A one-dimensional mixture of three Bose gases with contact repulsion

Spinless particles fill an infinite line, with ħ = 1, total density 1 and pair potentials λc δ(x − x′). We bound the ground-state energy per particle, E, at λ = 0.02, 0.2, 0.5 and 5.

Species | Density | Mass | c with A | c with B | c with C
A (boson) | 0.6 | 1 | 8 | 1 | 2
B (boson) | 0.1 | 1 | 1 | 2 | 2
C (boson) | 0.3 | 2 | 2 | 2 | 3

Bounds on E and e(γ) are rounded outwards (lower ones down, upper ones up). Gaps come from the printed numbers.

A Lieb–Liniger gas of density n, inverse mass μ and coupling g has the energy density μn³e(γ)/2, with γ = g/(μn). Here e rises from γ at weak coupling to π²/3, and is enclosed from its integral equation, at the unrounded γ. The lowest state of any symmetry is bosonic, so this is a lower bound for any set of species that share μ and g. Split H into such pieces, where the μ's of those that hold a species add to at most its 1/mass, and the g's of those that hold a pair to at most its λc. The pieces' energies add to a lower bound.

λ | Piece | n | μ | g | γ | e(γ) ≥ | Energy
0.02 | ABC | 1 | 0.18 | 0.02 | 0.111 | 0.0961919 | 0.0086573
0.02 | AC | 0.9 | 0.15 | 0.02 | 0.148 | 0.125366 | 0.0068544
0.02 | BC | 0.4 | 0.17 | 0.02 | 0.294 | 0.231992 | 0.0012620
0.02 | A | 0.6 | 0.67 | 0.12 | 0.299 | 0.235029 | 0.0170067
So E ≥ 0.03378.
0.2 | ABC | 1 | 0.18 | 0.2 | 1.11 | 0.69236 | 0.06231
0.2 | AC | 0.9 | 0.16 | 0.2 | 1.39 | 0.81610 | 0.04759
0.2 | BC | 0.4 | 0.154 | 0.2 | 3.25 | 1.4148 | 0.00697
0.2 | A | 0.6 | 0.66 | 1.2 | 3.03 | 1.3599 | 0.09693
So E ≥ 0.2138.
0.5 | ABC | 1 | 0.22 | 0.5 | 2.27 | 1.141 | 0.1255
0.5 | AC | 0.9 | 0.18 | 0.5 | 3.09 | 1.374 | 0.0901
0.5 | BC | 0.4 | 0.1 | 0.497 | 12.4 | 2.457 | 0.0079
0.5 | A | 0.6 | 0.6 | 3 | 8.33 | 2.177 | 0.1411
0.5 | B | 0.1 | 0.68 | 0.003 | 0.0441 | 0.04031 | 0.00001
So E ≥ 0.364. Unused coupling: BC 0.003, CC 0.003.
5 | ABC | 1 | 0.36 | 5 | 13.9 | 2.526 | 0.455
5 | AC | 0.9 | 0.14 | 5 | 39.7 | 2.982 | 0.152
5 | A | 0.6 | 0.5 | 30 | 100 | 3.162 | 0.171
5 | B | 0.1 | 0.64 | 5 | 78.1 | 3.127 | 0.001
So E ≥ 0.77. Unused coupling: BC 5, CC 5.

From above, a group of species shares one Lieb–Liniger wavefunction, with μ averaged over its particles and g over its pairs. Groups that overlap are independent, and add the mean field λc n n′ for each two of their species. Separate domains divide the line; n is then the density inside one, and its energy is weighted by its share.

λ | Group | Domain (share) | n | μ | g | γ | e(γ) ≤ | Energy
0.02 | A | 1 (1) | 0.6 | 1 | 0.16 | 0.267 | 0.21282 | 0.022985
0.02 | BC | 1 (1) | 0.4 | 0.625 | 0.05125 | 0.205 | 0.16833 | 0.003367
Mean field adds 0.008400, so E ≤ 0.03476.
0.2 | A | 1 (1) | 0.6 | 1 | 1.6 | 2.67 | 1.261 | 0.13619
0.2 | BC | 1 (1) | 0.4 | 0.625 | 0.5125 | 2.05 | 1.068 | 0.02136
Mean field adds 0.08400, so E ≤ 0.2416.
0.5 | A | 1 (1) | 0.6 | 1 | 4 | 6.67 | 2.004 | 0.2164
0.5 | BC | 1 (1) | 0.4 | 0.625 | 41/32 | 5.13 | 1.790 | 0.0358
Mean field adds 0.2100, so E ≤ 0.463.
5 | A | 1 (0.65) | 12/13 | 1 | 40 | 43.3 | 3.007 | 0.769
5 | B | 2 (0.1) | 1 | 1 | 10 | 10.0 | 2.311 | 0.116
5 | C | 3 (0.25) | 1.2 | 0.5 | 15 | 25.0 | 2.824 | 0.305
So E ≤ 1.19.

Method | λ = 0.02 | λ = 0.2 | λ = 0.5 | λ = 5
E ≥, pieces of one species (0.02 s per λ) | 0.02517 | 0.1476 | 0.233 | 0.35
E ≥, pieces of up to two species (0.06 s) | 0.03319 | 0.2083 | 0.350 | 0.72
E ≥, pieces of up to three species (0.08 s) | 0.03378 | 0.2138 | 0.364 | 0.77
E ≤, all independent | 0.03478 | 0.2437 | 0.474 | 2.76
E ≤, one group | 0.03610 | 0.2658 | 0.506 | 1.20
E ≤, all apart | 0.04698 | 0.3203 | 0.574 | 1.19
E ≤, best grouping | 0.03476 | 0.2416 | 0.463 | 1.19
best gap/upper bound | 2.8% | 12% | 21% | 35%